The best order of 8 unequal ions on a ring

8 classical particles move on a circle of radius 1: 6 of kind A (charge q = 1) and 2 of kind B (charge q = 2). A pair at chord distance r adds qq′/r. Find the order in the ground state, and enclose its energy E₀.

Bounds, including the cost of other orders, are rounded outwards (lower ones down, upper ones up), and the closest rival's energy down and its slack up. Percentages come from the printed bounds.

Clusters first. Each pair is best off diametrically opposite, which gives AA 15 × 0.5, AB 12 × 1, BB 1 × 2. So E₀ ≥ 21.5. The sum of a triple's three such pair energies has the minimum (certified as below) AAA 1.732 (×20), AAB 2.859 (×30), ABB 4.569 (×6). Each pair lies in 6 triples, and dividing the total by 6 gives E₀ ≥ 24.63. The 70 clusters of 4, divided by 15, give 27.11. The 56 clusters of 5, divided by 20, give 29.17.

In a fixed cyclic order a pair's angle θ stays between 0 and 2π, and with r = 2 sin(θ/2) its energy has a second derivative of at least (1/8)qq′. Under shifts δ with Σqδ = 0, the pairs' Taylor terms ½ × (1/8)qq′(δ − δ′)² add up to (5/8)Σqδ², as Σq = 10. So trial angles with net torques G (per radian) bound their whole order by E ≥ E_trial − Σ (2/5)G²/q. Take AAABAAAB at 0, 39.3, 78.6, 129.3, 180, 219.3, 258.6, 309.3 degrees. For each later particle, a row gives the distance, the pair energy and the torque on that particle, each calculated from the angles.
A₁ | 0.6725, 1.4868847, 2.0821 | 1.2668, 0.7894144, 0.4822 | 1.8074, 1.1065506, 0.2621 | 2, 0.5, 0 | 1.8835, 0.5309184, −0.0948 | 1.5477, 0.6461282, −0.2644 | 0.8563, 2.3356482, −2.465
A₂ | 0.6725, 1.4868847, 2.0821 | 1.4142, 1.4142136, 0.7071 | 1.8835, 0.5309184, 0.0948 | 2, 0.5, 0 | 1.8835, 0.5309184, −0.0948 | 1.4142, 1.4142136, −0.7071
A₃ | 0.8563, 2.3356482, 2.465 | 1.5477, 0.6461282, 0.2644 | 1.8835, 0.5309184, 0.0948 | 2, 0.5, 0 | 1.8074, 1.1065506, −0.2621
B₄ | 0.8563, 2.3356482, 2.465 | 1.4142, 1.4142136, 0.7071 | 1.8074, 1.1065506, 0.2621 | 2, 2, 0
A₅ | 0.6725, 1.4868847, 2.0821 | 1.2668, 0.7894144, 0.4822 | 1.8074, 1.1065506, 0.2621
A₆ | 0.6725, 1.4868847, 2.0821 | 1.4142, 1.4142136, 0.7071
A₇ | 0.8563, 2.3356482, 2.465
particle | G | slack
A₁ | −0.0022 | 1.9×10⁻⁶
A₂ | 0 | 0
A₃ | 0.0022 | 1.9×10⁻⁶
B₄ | 0 | 0
A₅ | −0.0022 | 1.9×10⁻⁶
A₆ | 0 | 0
A₇ | 0.0022 | 1.9×10⁻⁶
B₈ | 0 | 0
The rows' pair energies sum to 7.3955445 + 5.8771487 + 5.1192454 + 6.8564124 + 3.3828497 + 2.9010983 + 2.3356482. The minimum for AAABAAAB is therefore in [33.867939, 33.867948].

trial for AAABAAAB | lower | upper | gap/E₀
equal spacing | 30.7 | 34.2 | 10%
equilibrium rounded to 5° | 33.821 | 33.873 | 0.15%
equilibrium rounded to 1° | 33.832 | 33.871 | 0.12%
equilibrium rounded to 0.1° | 33.8679392 | 33.8679473 | 2.4×10⁻⁵%
Measured from the final upper bound, the cluster bounds leave 37%, 27%, 20% and 14%.

The closest rival, AAAABAAB, taken at 0, 39.1, 77.9, 117, 167.6, 218.6, 258.4, 309.4, has the torques 0.0008, 0.0133, −0.0133, −0.0008, 0.0163, −0.0203, 0.0203, −0.0163, so it can't go below its energy less its slack, 33.87066 − 0.00058 = 33.87008. Certifying all 4 orders (up to rotation and reflection) at their equilibria, in interval arithmetic, took under 0.01 s.
rank | order | spacings, each to the nearest degree | E, at least
1 | AAABAAAB | 39, 39, 51, 51, 39, 39, 51, 51 | 33.8679466
2 | AAAABAAB | 39, 39, 39, 51, 51, 40, 51, 51 | 33.87062
3 | AAAAABAB | 39, 39, 39, 39, 51, 52, 52, 51 | 33.8815
4 | AAAAAABB | 39, 38, 38, 38, 39, 51, 64, 51 | 33.9195
The first equilibrium's energy is at most 33.8679467. So 33.8679466 ≤ E₀ ≤ 33.8679467, and the ground state is AAABAAAB. Any inequivalent order costs at least 0.0026 more, about 0.0077% of E₀.